Handy–Bessis bounds for a superconducting island with Josephson energy −8 cos φ + 10 cos 2φ

A superconducting island has H = 4n² + V in units of its charging energy e²/2C, with V = −8 cos φ + 10 cos 2φ. The phase φ has period 2π, and n = −i d/dφ counts Cooper pairs, with no cut-off. V has local minima of −10.8 at φ ≈ ±1.37; a local maximum of 2.00 at φ = 0; a local maximum of 18.0 at φ = π. Bound the lowest level, E₀.

Bounds, including derived ones, are rounded outwards (lower ones down, upper ones up). Widths come from the printed numbers.

The lowest state has no node, so cₜ = ∫ψ cos tφ dφ are the moments of a positive measure. For a test function h, (H − E)h = R with
  R = −4h″ + (−8 cos φ + 10 cos 2φ − E)h.
At E = E₀, ∫Rψ dφ = 0. Taking h = cos tφ gives
  5cₜ₊₂ − 4cₜ₊₁ + [4t² − E]cₜ − 4cₜ₋₁ + 5cₜ₋₂ = 0
With c₀ = 1, in terms of E and c₁,
  c₂ = 0.1E + 0.8c₁
  c₃ = 0.8 + 0.08E − 1.16c₁ + 0.2Ec₁
  c₄ = −0.36 − 0.256E + 0.02E² − 2.688c₁ + 0.32Ec₁
  c₅ = (−3780 − 338E + 20E² + 3651c₁ − 885Ec₁ + 25E²c₁)/625
  c₆ = (2560 + 17101E − 1760E² + 25E³ + 233448c₁ − 35040Ec₁ + 600E²c₁)/6250

Their Toeplitz matrix must be positive. Where that fails, some h has R > 0, which the integral above forbids at E₀. At E = −7,
  h = 2.5 + 0.5 cos φ − cos 2φ
  h″ = −0.5 cos φ + 4 cos 2φ
  R = 10.5 − 8 cos φ + 6.5 cos 3φ − 5 cos 4φ
R is positive, with minimum 1.2 at φ ≈ ±1.26. As h > 0 too, the local energy E + R/h exceeds E, and E₀ > −7 (Barta).
At E = −4.21,
  h = 1609 + 835 cos φ − 672 cos 2φ − 168 cos 3φ + 40 cos 4φ + 10 cos 5φ − cos 6φ
  h″ = −835 cos φ + 2688 cos 2φ + 1512 cos 3φ − 640 cos 4φ − 250 cos 5φ + 36 cos 6φ
  R = 73.89 + 6.35 cos φ + 40.88 cos 2φ − 2.28 cos 3φ − 4.6 cos 4φ + 46.1 cos 5φ + 11.79 cos 6φ + 54 cos 7φ − 5 cos 8φ
R is positive, with minimum 4.9 at φ ≈ ±1.48. Also h > 0, so E₀ > −4.21.
At E = −3.5,
  h = −32 − 20 cos φ + 14 cos 2φ + 4 cos 3φ − cos 4φ
  h″ = 20 cos φ − 56 cos 2φ − 36 cos 3φ + 16 cos 4φ
  R = 38 − 30 cos φ + 12 cos 2φ + 6 cos 3φ − 13.5 cos 4φ + 24 cos 5φ − 5 cos 6φ
R is positive, with minimum 6.4 at φ ≈ ±0.655. Here h < 0, so the local energy E + R/h is below E, and E₀ < −3.5.
At E = −4.15,
  h = −1289 − 674 cos φ + 543 cos 2φ + 135 cos 3φ − 32 cos 4φ − 8 cos 5φ + cos 6φ
  h″ = 674 cos φ − 2172 cos 2φ − 1215 cos 3φ + 512 cos 4φ + 200 cos 5φ − 36 cos 6φ
  R = 61.65 − 48.1 cos φ + 47.45 cos 2φ − 33.75 cos 3φ + 31.2 cos 4φ − 34.2 cos 5φ + 20.15 cos 6φ − 44 cos 7φ + 5 cos 8φ
R is positive, with minimum 1.5 at φ ≈ ±0.936. Here h < 0, so the local energy E + R/h is below E, and E₀ < −4.15.
The table has the best bounds found as more moments are used, each with an exactly checked h. Diagonalization guides the search for E. The interval's width is relative to the first excitation energy, E₁ − E₀ ≈ 1.82.

moments up to | largest parity block | E₀ | width | seconds
harmonic 2 | 2 | [−10.82, 18.12] | 16 | 0.02
harmonic 4 | 3 | [−6.32, 0.78] | 3.9 | 0.02
harmonic 6 | 4 | [−4.54, −3.73] | 0.45 | 0.03
harmonic 8 | 5 | [−4.198, −4.154] | 0.024 | 0.03
harmonic 10 | 6 | [−4.1766, −4.1754] | 6.6×10⁻⁴ | 0.04
harmonic 12 | 7 | [−4.176028, −4.176009] | 1.0×10⁻⁵ | 0.04
harmonic 14 | 8 | [−4.17601896, −4.17601876] | 1.1×10⁻⁷ | 0.05

Let E* be the lowest level for V = −4 cos φ + 10 cos 2φ. With test functions h,
  R = −4h″ + (−4 cos φ + 10 cos 2φ − E)h
  5cₜ₊₂ − 2cₜ₊₁ + [4t² − E]cₜ − 2cₜ₋₁ + 5cₜ₋₂ = 0
  c₂ = 0.1E + 0.4c₁
  c₃ = 0.4 + 0.04E − 1.64c₁ + 0.2Ec₁
  c₄ = −0.84 − 0.304E + 0.02E² − 1.536c₁ + 0.16Ec₁
At E = −3.4,
  h = 25 + 5 cos φ − 12 cos 2φ − 1.5 cos 3φ + cos 4φ
  h″ = −5 cos φ + 48 cos 2φ + 13.5 cos 3φ − 16 cos 4φ
  R = 15 − 21.5 cos φ + 15.2 cos 2φ − 12.1 cos 3φ + 10.4 cos 4φ − 9.5 cos 5φ + 5 cos 6φ
R is positive, with minimum 0.84 at φ ≈ ±1.32. Also h > 0, so E* > −3.4.
At E = −3.08,
  h = −820.4 − 223 cos φ + 420 cos 2φ + 48.8 cos 3φ − 30 cos 4φ − 3 cos 5φ + cos 6φ
  h″ = 223 cos φ − 1680 cos 2φ − 439.2 cos 3φ + 480 cos 4φ + 75 cos 5φ − 36 cos 6φ
  R = 19.168 − 8.24 cos φ + 8 cos 2φ − 2.896 cos 3φ + cos 4φ − 7.24 cos 5φ + 3.08 cos 6φ − 17 cos 7φ + 5 cos 8φ
R is positive, with minimum 0.34 at φ ≈ ±1.80. Here h < 0, so the local energy E + R/h is below E, and E* < −3.08.
Moments up to harmonic 14 put E* in [−3.09677120, −3.09677104], and E* − E₀ in [1.07924756, 1.07924792].